A moment hierarchy for spins 3/2 on a polyhedron of 6 triangles and 9 quadrilaterals

All 14 sites have spin s = 3/2. H = Σ J Sᵢ·Sⱼ over 27 bonds:
J = 1 on the path 1–2–…–14, 1–6, 1–12, 2–4, 2–6, 3–12, 4–13, 4–14, 5–10, 6–8, 7–12, 8–10, 9–12, 10–14, 11–14
It has 2.7×10⁸ states and 6 site symmetries. Enclose its ground-state energy E₀.

Bounds are rounded outwards (lower ones down, upper ones up). Gaps and percentages come from the printed bounds.

Luttinger–Tisza. As a matrix, J + diag(μ) ⪰ 0 for μ = 2 on {1,2,3,7,8,9,11,13,14}, 3 on {4,5,6,10} and 6 on {12}. Then H + ½Σ μSᵢ² is a sum of squares, and E₀ ≥ −½Σ μ s(s+1) = −½(9×2×3.75 + 4×3×3.75 + 6×3.75) ≥ −67.500. With s² instead, unentangled states have ⟨H⟩ ≥ −40.500.

Or split H into solvable pieces and their symmetry images, and add up the minima. S(A) sums the spins on the sites A:
  S₁₂·S(1,3,7,9,11,13) ≥ −(3/2)×(9 + 1) = −15
  S₅·S(4,6,10) ≥ −(3/2)×(9/2 + 1) = −8.25
  0.5 S(1,2,6)² ≥ 0.5×(1/2)×(3/2) = 0.375; likewise S(2,3,4)², S(4,13,14)², S(6,7,8)², S(8,9,10)² and S(10,11,14)²
Subtract the squares' s(s+1) terms, 9×3.75 = 33.75. So E₀ ≥ −15 − 8.25 + 6×0.375 − 33.75 = −54.75. Luttinger–Tisza's optimum would make S₁₂·S(1,3,7,9,11,13) ≈ −22.5, below its minimum.

From above, couple spins of sizes a and b to c (a ⊗ b → c), step by step. In a coupled state Sᵢ acts as gᵢS(A) (projection theorem), with g = 1 at first. Joining A to B adds the energy K times the product S(A)·S(B), where K = Σ J gᵢgⱼ over the bonds between them:
  Align S(1,3,7,9,11,13) to 9: g = 1/6.
  Align S(2,8,14) to 9/2: g = 1/3.
  Align S(4,6,10) to 9/2: g = 1/3.
  S(4,6,10) with S₅, 9/2 ⊗ 3/2 → 3: product (12 − 24.75 − 3.75)/2 = −8.25, K = 3×1×(1/3) = 1, energy −8.25; g scales by (24.75 − 8.25)/12 = 11/8 and −3/8.
  S(1,3,7,9,11,13) with S₁₂, 9 ⊗ 3/2 → 15/2: product (63.75 − 90 − 3.75)/2 = −15, K = 6×1×(1/6) = 1, energy −15; g scales by (90 − 15)/63.75 = 20/17 and −3/17.
  S(2,8,14) with S(4,5,6,10), 9/2 ⊗ 3 → 9/2: product (24.75 − 24.75 − 12)/2 = −6, K = 6×1×(1/3)×(11/24) = 11/12, energy −5.5; g scales by (24.75 − 6)/24.75 = 25/33 and 8/33.
  S(1,3,7,9,11,12,13) with S(2,4,5,6,8,10,14), 15/2 ⊗ 9/2 → 3: product (12 − 63.75 − 24.75)/2 = −38.25, K = 6×1×(10/51)×(25/99) + 6×1×(1/9)×(10/51) = 80/187, energy −180/11.
So E₀ ≤ −8.25 − 15 − 5.5 − 180/11 = −1985/44, with S = 3.

Matrix-product states of spin 3 keeping 10, 30, 100 and 300 multiplets (15 s) certify E₀ ≤ −46.143, −47.466, −47.765 and −47.782. From below, minimize ⟨H⟩ over moments that obey ⟨O†O⟩ ≥ 0 for O in a growing span of operators, and two commutator conditions that any ground state meets. Quadratics are Sᵢ·Sⱼ, Sᵢ×Sⱼ and the symmetric traceless tensors SᵢᵃSⱼᵇ (also with i = j). Gaps are relative to the best trial energy, −47.782:
  the identity and the 14 spins, which is Luttinger–Tisza with the best μ (21 moments, <0.1 s): E₀ ≥ −67.500, gap 41%
  + quadratics on the 27 bonds (250 moments, 0.2 s): E₀ ≥ −50.577, gap 5.8%
  + quadratics on 75 pairs within distance 2 (760 moments, 1 s): E₀ ≥ −49.107, gap 2.8%
  + quadratics on all 91 pairs (772 moments, 1 s): E₀ ≥ −48.948, gap 2.4%
  + ⟨[H, Sᵢ·Sⱼ×Sₖ]⟩ = 0 (772 moments, 1 s): E₀ ≥ −48.892, gap 2.3%
  + ⟨[O†, [H, O]]⟩ ≥ 0 (772 moments, 5 s): E₀ ≥ −48.768, gap 2.1%
So −3.4835 ≤ E₀/14 ≤ −3.4130. Entanglement gains at least −40.5 + 47.782 = 7.282, and the enclosure's width, 0.986, is 14% of that.

The quadratics gain 18.552 in reaching −48.948. That bound falls to −50.762 (10% of the gain lost) without Sᵢ·Sⱼ, falls to −59.912 (59% of the gain lost) without Sᵢ×Sⱼ and falls to −48.954 (under 1% of the gain lost) without the tensors.

Uncertified mean ⟨Sᵢ·Sⱼ⟩ in the last relaxation (trial state in brackets), for 42 of the 91 pairs:
  distance 1: −1.84 (−1.93) on 6 pairs like 1–2, −1.37 (−1.40) on 6 pairs like 1–6, −2.40 (−2.40) on 6 pairs like 1–12, −1.21 (−0.93) on 6 pairs like 2–4, −2.61 (−2.61) on 3 pairs like 4–5
  distance 2: 2.14 (2.15) on 3 pairs like 1–3, −0.84 (−0.98) on 6 pairs like 1–4
  distance 3: −0.98 (−1.04) on 6 pairs like 1–10
The pieces' gap of 15% arises as the trial state's unrounded correlations give S₁₂·S(1,3,7,9,11,13) ≈ −14.40 against −15, S₅·S(4,6,10) ≈ −7.83 against −8.25 and 0.5 S(1,2,6)² ≈ 1.36 against 0.375.

With ⟨H⟩ at most the trial energy, quadratics and commutators certify that in any ground state ⟨Sᵢ·Sⱼ⟩, averaged over the 6 pairs like 2–4, is in [−2.01, −0.09], out of [−3.75, 2.25]. Likewise 4.6 ≤ S(S+1) ≤ 31.5, so the total spin is between 2 and 5.